A wire network of seven cells at flux 1/12 per square

· 1 1 ·
2 3 4 ·
2 2 5 5
6 7 · ·

Equal digits mark the unit squares of one cell, and thin wires follow the cells' outlines. With f = 1/12 flux quanta per square, bound the lowest eigenvalue λ of (−i d/ds − a)², where a is the vector potential along a wire and junctions are Kirchhoff. In a superconductor, λ sets the Little–Parks shift of Tc.

Bounds are rounded outwards (lower ones down, upper ones up). Percentages come from the printed bounds.

From the picture's lower left corner, the junctions are at A(1, 3), B(2, 3), C(3, 3), D(2, 2), E(3, 2), F(0, 1), G(1, 1), H(2, 1), I(1, 0). A ring of length P whose flux is δ from an integer costs at least (2πδ/P)². Share out each wire's kinetic energy among rings:

cells enclosed | wires | P | flux | level | share | share×level ≥
1 | AB AC BC | 6 | 1/6 | π²/324 | 1/10 | 0.0030
1, 3 | AC AD BC BD | 8 | 1/4 | π²/256 | 2/5 | 0.0154
1, 4 | AB AC BD CE DE | 8 | 1/4 | π²/256 | 1/10 | 0.0038
6, 7 | FG FI GH HI | 6 | 1/6 | π²/324 | 1/2 | 0.0152
1, 4, 5 | AB AC BD CE DH EH | 12 | 5/12 | 25π²/5184 | 1/10 | 0.0047
2, 3, 5 | AB AF BD DE EH FG GH | 12 | 1/2 | π²/144 | 1/10 | 0.0068
2, 3, 7 | AB AF BD DH FG GI HI | 10 | 5/12 | π²/144 | 1/10 | 0.0068
2, 5, 6 | AD AF DE EH FI GH GI | 14 | 1/2 | π²/196 | 1/5 | 0.0100
2, 5, 7 | AD AF DE EH FG GI HI | 14 | 1/2 | π²/196 | 1/10 | 0.0050
1, 3, 4, 5 | AC AD CE DH EH | 12 | 1/2 | π²/144 | 3/10 | 0.0205
2, 3, 4, 6 | AB AF BC CE DE DH FI GH GI | 12 | 1/2 | π²/144 | 1/5 | 0.0137
2, 3, 4, 7 | AB AF BC CE DE DH FG GI HI | 12 | 1/2 | π²/144 | 1/5 | 0.0137
2, 3, 6, 7 | AB AF BD DH FI HI | 10 | 1/2 | π²/100 | 1/10 | 0.0098

No wire's shares may exceed 1 in all, and each wire collects share×level from every ring through it. The phase θ is for later.

wire | cells beside it | ℓ | θ = 2πf∫x dy | share used | cost per probability
AB | 1, 3 | 1 | 0 | 1 | 0.0030 + 0.0038 + 0.0047 + 0.0068 + 0.0068 + 0.0137 + 0.0137 + 0.0098 = 0.0623
AC | 1 | 4 | −π/3 | 1 | 0.0030 + 0.0154 + 0.0038 + 0.0047 + 0.0205 = 0.0474
AD | 2, 3 | 2 | −π/6 | 1 | 0.0154 + 0.0100 + 0.0050 + 0.0205 = 0.0509
AF | 2 | 3 | 0 | 1 | 0.0068 + 0.0068 + 0.0100 + 0.0050 + 0.0137 + 0.0137 + 0.0098 = 0.0658
BC | 1, 4 | 1 | 0 | 9/10 | 0.0030 + 0.0154 + 0.0137 + 0.0137 = 0.0458
BD | 3, 4 | 1 | −π/3 | 9/10 | 0.0154 + 0.0038 + 0.0047 + 0.0068 + 0.0068 + 0.0098 = 0.0473
CE | 4 | 1 | −π/2 | 9/10 | 0.0038 + 0.0047 + 0.0205 + 0.0137 + 0.0137 = 0.0564
DE | 4, 5 | 1 | 0 | 9/10 | 0.0038 + 0.0068 + 0.0100 + 0.0050 + 0.0137 + 0.0137 = 0.0530
DH | 2, 5 | 1 | −π/3 | 1 | 0.0047 + 0.0068 + 0.0205 + 0.0137 + 0.0137 + 0.0098 = 0.0692
EH | 5 | 4 | −2π/3 | 4/5 | 0.0047 + 0.0068 + 0.0100 + 0.0050 + 0.0205 = 0.0470
FG | 2, 6 | 1 | 0 | 1 | 0.0152 + 0.0068 + 0.0068 + 0.0050 + 0.0137 = 0.0475
FI | 6 | 2 | 0 | 1 | 0.0152 + 0.0100 + 0.0137 + 0.0098 = 0.0487
GH | 2, 7 | 1 | 0 | 1 | 0.0152 + 0.0068 + 0.0100 + 0.0137 = 0.0457
GI | 6, 7 | 1 | −π/6 | 4/5 | 0.0068 + 0.0100 + 0.0050 + 0.0137 + 0.0137 = 0.0492
HI | 7 | 2 | −π/3 | 1 | 0.0152 + 0.0068 + 0.0050 + 0.0137 + 0.0098 = 0.0505

The cheapest wire bounds the whole, so λ ≥ 0.0457, set by GH. From above, London's trial state has constant modulus. If its phase winds (0, 0, 0, 0, 0, 0, 0) times around the cells, its loop currents 2πj obey Kirchhoff's equations, with lengths as resistances and winding − flux as the source:

6j₁ − j₃ − j₄ = −1/6
8j₂ − 2j₃ − j₅ − j₆ − j₇ = −1/4
−j₁ − 2j₂ + 4j₃ − j₄ = −1/12
−j₁ − j₃ + 4j₄ − j₅ = −1/12
−j₂ − j₄ + 6j₅ = −1/6
−j₂ + 4j₆ − j₇ = −1/12
−j₂ − j₆ + 4j₇ = −1/12

Thus j ≈ (−0.05396, −0.07266, −0.08795, −0.06916, −0.05142, −0.05200, −0.05200), and Σj×(right side) ≈ 0.05749. Times 4π², over the total length 26, this gives λ ≤ 0.08730. The windings (0, 1, 0, 0, 0, 0, 0) give the next-lowest value, 0.1222.

Solving on each wire gives an exact count. The levels below k² number Σ⌊kℓ/π⌋ plus the negative pivots of the Hermitian matrix with diagonal Σ cot kℓ and off-diagonals −Σexp(iθ)/sin kℓ.

Here every kℓ is below π, so only the pivots count.

k | pivots, A to I | count
0.2837 | 6.34, 8.28, 5.28, 7.90, 2.17, 5.03, 7.75, 2.65, 0.00034 | 0
0.2838 | 6.34, 8.27, 5.27, 7.90, 2.17, 5.02, 7.75, 2.65, −0.0040 | 1

The count gives 0.080485 ≤ λ ≤ 0.080543. The rings reach 57% of that upper bound, and London's exceeds it by 8.4%.

The three methods at this and other fields:

flux f | rings' bound, best shares | λ | London's bound | windings
1/20 | 0.0200 | 0.0309 to 0.0310 | 0.0315 | (0, 0, 0, 0, 0, 0, 0)
1/12 | 0.0480 | 0.080485 to 0.080543 | 0.0873 | (0, 0, 0, 0, 0, 0, 0)
1/10 | 0.0520 | 0.0999 to 0.1000 | 0.117 | (0, 1, 0, 0, 0, 0, 0)
1/5 | 0.0689 | 0.161 to 0.162 | 0.197 | (1, 1, 0, 0, 0, 0, 0)
3/10 | 0.0855 | 0.190 to 0.191 | 0.231 | (1, 1, 0, 0, 1, 0, 0)
2/5 | 0.0517 | 0.201 to 0.202 | 0.346 | (1, 2, 0, 0, 1, 0, 0)
1/2 | 0.0962 | 0.173 to 0.174 | 0.333 | (1, 2, 0, 1, 1, 0, 1)